Sum-rule bounds on the polarizability of H₂CN⁻

H₂CN⁻ is planar (yz), with C–N in that order along the twofold axis z. It has C–H = 1.18 Å, C–N = 1.23 Å and ∠HCN = 128°. Ĥ is the Coulomb Hamiltonian of 8 electrons (8 more are frozen) in 8 orbitals: 1b₂² 5a₁² 1b₁² 2b₂² of Hartree–Fock (RHF) in aug-cc-pVDZ, and the 4 virtual combinations spanning their coupled response to an electric field along x. Its rounded integrals define a finite-basis problem, not the continuum one. Energies are in Eh, with totals counted from E(RHF) = −93.401 Eh. The Fock levels are 1b₂ −0.333 (46% on C), 5a₁ −0.258 (83% on N), 1b₁ −0.169 (55% on C), 2b₂ −0.053 (72% on N), v₁ 0.352, v₂ 0.460, v₃ 0.573 and v₄ 0.864. Percentages are uncertified weights of orbitals on sets of like atoms and, below, of vectors in excitations i → a of the RHF determinant (only the largest are listed).

ψ is the lowest of 468 ¹A₁ states (in C₂v). An excited state n, at ω above it, has strength s = |⟨n|X|ψ⟩|², where X sums the electrons' coordinates. Bound α_xx = 2Σs/ω in atomic units, from the sums m_k = Σsωᵏ, which are expectation values in ψ, and a sharp floor under ω. Bounds are rounded outwards. Widths are taken from the printed bounds; other table entries, intermediate steps and diagnostics use unrounded values.

X takes ψ into 432 excited ¹B₁ states, as 43% 1b₁ → v₁, 17% 1b₂ → v₃ and 16% 2b₂ → v₄. The lowest (97% 1b₁ → v₁) has ω ≥ Δ = 0.306. Both ψ and Δ come from an untimed diagonalization, and are then verified. The sums are m₀ = 5.28507, m₁ = 2.69351, m₂ = 1.53902 and m₃ = 0.964255. Putting every ω at Δ gives Unsöld's α_xx ≤ 2m₀/Δ = 10.570/0.306 ≈ 34.6. The mean is a₁ = m₁/m₀ = 0.50964, so by convexity α_xx ≥ 10.570/0.50964 ≈ 20.7. With the variance b₁² = m₂/m₀ − a₁² ≈ 0.03146, the worst case is a 2×2 matrix with elements a₁, b₁ and a* that has one level at Δ. That needs a* = 0.306 + 0.03146/(0.50964 − 0.306) ≈ 0.4605, so α_xx ≤ 10.570/(0.50964 − 0.03146/0.4605) ≈ 24.0. From m₃ the true element is a₂ ≈ 0.5722, and 10.570/(0.50964 − 0.03146/0.5722) ≈ 23.24 is a lower bound again. In general the sums through m_2k fix k Lanczos steps, and α_xx = 2m₀/(a₁ − b₁²/(a₂ − b₂²/…)). As the derivatives of 1/ω alternate in sign, this is too low when cut off after a_k (Gauss), and too high when closed by the a* that puts a pole at Δ (Radau):
k | a_k | b_k | a* | α_xx ≥ | ≤ | width/middle
1 | 0.5096 | 0.1774 | 0.4605 | 20.7 | 24.0 | 15%
2 | 0.5722 | 0.2303 | 0.7807 | 23.24 | 23.64 | 1.7%
3 | 1.194 | 0.5987 | 1.174 | 23.487 | 23.581 | 0.40%
4 | 1.694 | 0.5400 | 0.8665 | 23.545 | 23.564 | 0.081%
5 | 1.669 | 1.071 | 1.736 | 23.5535 | 23.5606 | 0.030%

The 5 steps take 1 ms. At k = 2, Gauss puts the rounded strengths 3.102 at 0.361 and 2.183 at 0.721, and Radau 2.011 at 0.306, 2.988 at 0.604 and 0.287 at 0.952. The uncertified spectrum's main lines are 1.78 at 0.307 (97% 1b₁ → v₁), 0.629 at 0.458 (97% 5a₁ → v₂) and 2.34 at 0.654 (48% 1b₂ → v₃). Radau's pole at Δ gives 56% of its bound, and the real level 49% of α_xx. The upper side has 19% of the unrounded slack. The oscillator strengths sum to 2m₁ = 5.39, against 8 active electrons.

For comparison, coupled Hartree–Fock with all electrons and all of aug-cc-pVDZ gives α_xx = 24.5 (uncertified). At a frequency ν < 0.306, 2/ω becomes 1/(ω − ν) + 1/(ω + ν). At k = 5, the ν² coefficient of α_xx lies in [162.4, 163.5], and α_xx(ν) in:
ν | k = 1 | k = 2 | k = 5
0.092 | [21.4, 25.7] | [24.54, 25.18] | [25.040, 25.060]
0.18 | [23.6, 32.6] | [29.3, 31.6] | [31.01, 31.17]
0.28 | [29.7, 102.6] | [50.3, 94.1] | [75.6, 87.7]

Changing C–N from 1.23 Å, with new orbitals:
C–N | Δ | m₀ | a₁ | b₁ | α_xx at k = 1 | at k = 5
1.10 Å | 0.376 | 5.070 | 0.5452 | 0.154 | [18.6, 20.4] | [20.0096, 20.0121]
1.40 Å | 0.238 | 5.628 | 0.4651 | 0.212 | [24.2, 31.1] | [30.590, 30.603]
1.70 Å | 0.175 | 5.978 | 0.4009 | 0.250 | [29.8, 45.6] | [44.400, 44.436]
2.00 Å | 0.170 | 5.102 | 0.4090 | 0.255 | [24.9, 39.0] | [36.829, 36.861]

So α_xx is higher at 1.70 Å than at any other value shown.